Ground-state bootstrap of two coupled Kerr oscillators and one linear mode with one- and two-photon driving

Bosonic modes a, b and c have, with no cut-off on the number of quanta,
  H = a†²a² + a†a + (a†² + a²) + b†²b² + b†b + (b†² + b²) + 4c†c − 2(c† + c) − (a†b + b†a) − (b†c + c†b) − (a†c + c†a).
Bound its lowest eigenvalue E₀ on both sides.

Bounds, including derived ones, are rounded outwards (lower ones down, upper ones up). Widths and growth factors come from the printed numbers.

Means are taken in a ground state, averaged over (a, b) → (b, a) and complex conjugation, so they are real. The equations of motion are
  [a, H] = 2a†a² + 2a† + a − b − c
  [b, H] = 2b†b² − a + 2b† + b − c
  [c, H] = −a − b + 4c − 2
Stationarity, ⟨[O, H]⟩ = 0, gives
  O = a: 2⟨a†a²⟩ + 3⟨a⟩ − ⟨b⟩ − ⟨c⟩ = 0
  O = c: −⟨a⟩ − ⟨b⟩ + 4⟨c⟩ − 2 = 0
  O = a²: 4⟨a†a³⟩ + 4⟨a²⟩ + 4⟨a†a⟩ − 2⟨ab⟩ − 2⟨ac⟩ + 2 = 0
  O = ab: 2⟨a†a²b⟩ + 2⟨b†ab²⟩ − ⟨a²⟩ + 2⟨ab⟩ + 4⟨b†a⟩ − ⟨ac⟩ − ⟨b²⟩ − ⟨bc⟩ = 0
  O = c²: −2⟨ac⟩ − 2⟨bc⟩ + 8⟨c²⟩ − 4⟨c⟩ = 0
No operator lowers the ground energy, so ⟨O†[H, O]⟩ ≥ 0:
  O = a: −2⟨a†²a²⟩ − 2⟨a²⟩ − ⟨a†a⟩ + ⟨b†a⟩ + ⟨c†a⟩ ≥ 0
  O = a†: 2⟨a†²a²⟩ + 2⟨a²⟩ + 5⟨a†a⟩ − ⟨b†a⟩ − ⟨c†a⟩ + 1 ≥ 0
  O = c: ⟨c†a⟩ + ⟨c†b⟩ − 4⟨c†c⟩ + 2⟨c⟩ ≥ 0
  O = c†: −⟨c†a⟩ − ⟨c†b⟩ + 4⟨c†c⟩ − 2⟨c⟩ + 4 ≥ 0
  O = a†a: −4⟨a²⟩ + ⟨b†a⟩ + ⟨c†a⟩ ≥ 0
  O = a†b: 2⟨a†²b†a²b⟩ − 2⟨a†b†²ab²⟩ + ⟨a†b†a²⟩ + 2⟨b†a²b⟩ − 2⟨a†ab²⟩ + 4⟨a†b†ab⟩ + ⟨a†c†ab⟩ − ⟨b†²ab⟩ − ⟨b†c†ab⟩ − 2⟨b†²b²⟩ + ⟨b†a⟩ − 2⟨b²⟩ + ⟨c†b⟩ ≥ 0

By themselves, squares O†O with O above weight 2 add nothing, since their leading terms can't cancel. They count in the rows that impose both ⟨O†O⟩ ≥ 0 and ⟨O†[H, O]⟩ ≥ 0. The weights are 1 for a and b and 2 for c. The table has the least and greatest ⟨H⟩ that the constraints allow, for all O up to a weight, from exactly checked semidefinite duals. The width between them is relative to 0.0719, the best upper bound's gain over the best coherent state, whose energy is about −4.25.

constraints | free moments | lower | upper | width | seconds
squares only | 32 | −4.4217 | none | — | 0.05
both, weight 2 | 42 | −4.4216 | −2.6205 | 25 | 0.1
both, weight 3 | 146 | −4.3379 | −4.2390 | 1.4 | 2
both, weight 4 | 363 | −4.321967 | −4.3125 | 0.13 | 59

A trial state with 18 oscillator states a mode gives E₀ ≤ −4.321949. With constraints left out at weight 3, each bound's distance from the opposite end of the best interval, [−4.321967, −4.321949], grows by the factor in brackets:

restriction | lower | upper
O above weight 2 only annihilates | −4.4005 (×4.9) | −3.7575 (×6.8)
O above weight 2 has at most one creation operator | −4.3573 (×2.2) | −4.0987 (×2.7)
no O above weight 2 mixes modes | −4.3876 (×4.1) | −3.2965 (×12)
⟨O†[H, O]⟩ ≥ 0 only to weight 2, stationarity kept | −4.3622 (×2.5) | −4.1154 (×2.5)
⟨O†O⟩ only to weight 2 | −4.3972 (×4.7) | −3.4698 (×10)

With ⟨H⟩ at most the trial state's energy, the constraints bound other means, beside uncertified values.

mean of | certified at weight 3 | an optimum with squares only
a†a | [1.267, 1.314] | 1.31
c†c | [0.645, 0.656] | 0.67
a†²a² | [1.431, 1.532] | 1.49
a† + a | [0.311, 0.372] | 0.40
a†² + a² | [−2.40, −2.28] | −2.35
a†b + b†a | [2.513, 2.612] | 2.62
a†b† + ab | [−2.46, −2.31] | −2.41
a†b†ab | [1.54, 1.66] | 1.64

The best coherent state, rounded to a = 0.1 + 1.1i, b = 0.1 + 1.1i and c = 0.6 + 0.6i, gives E₀ ≤ −4.2232. The ratio ⟨a†²a²⟩/⟨a†a⟩² is in [0.82, 0.96], so the number distribution is narrower than Poisson's.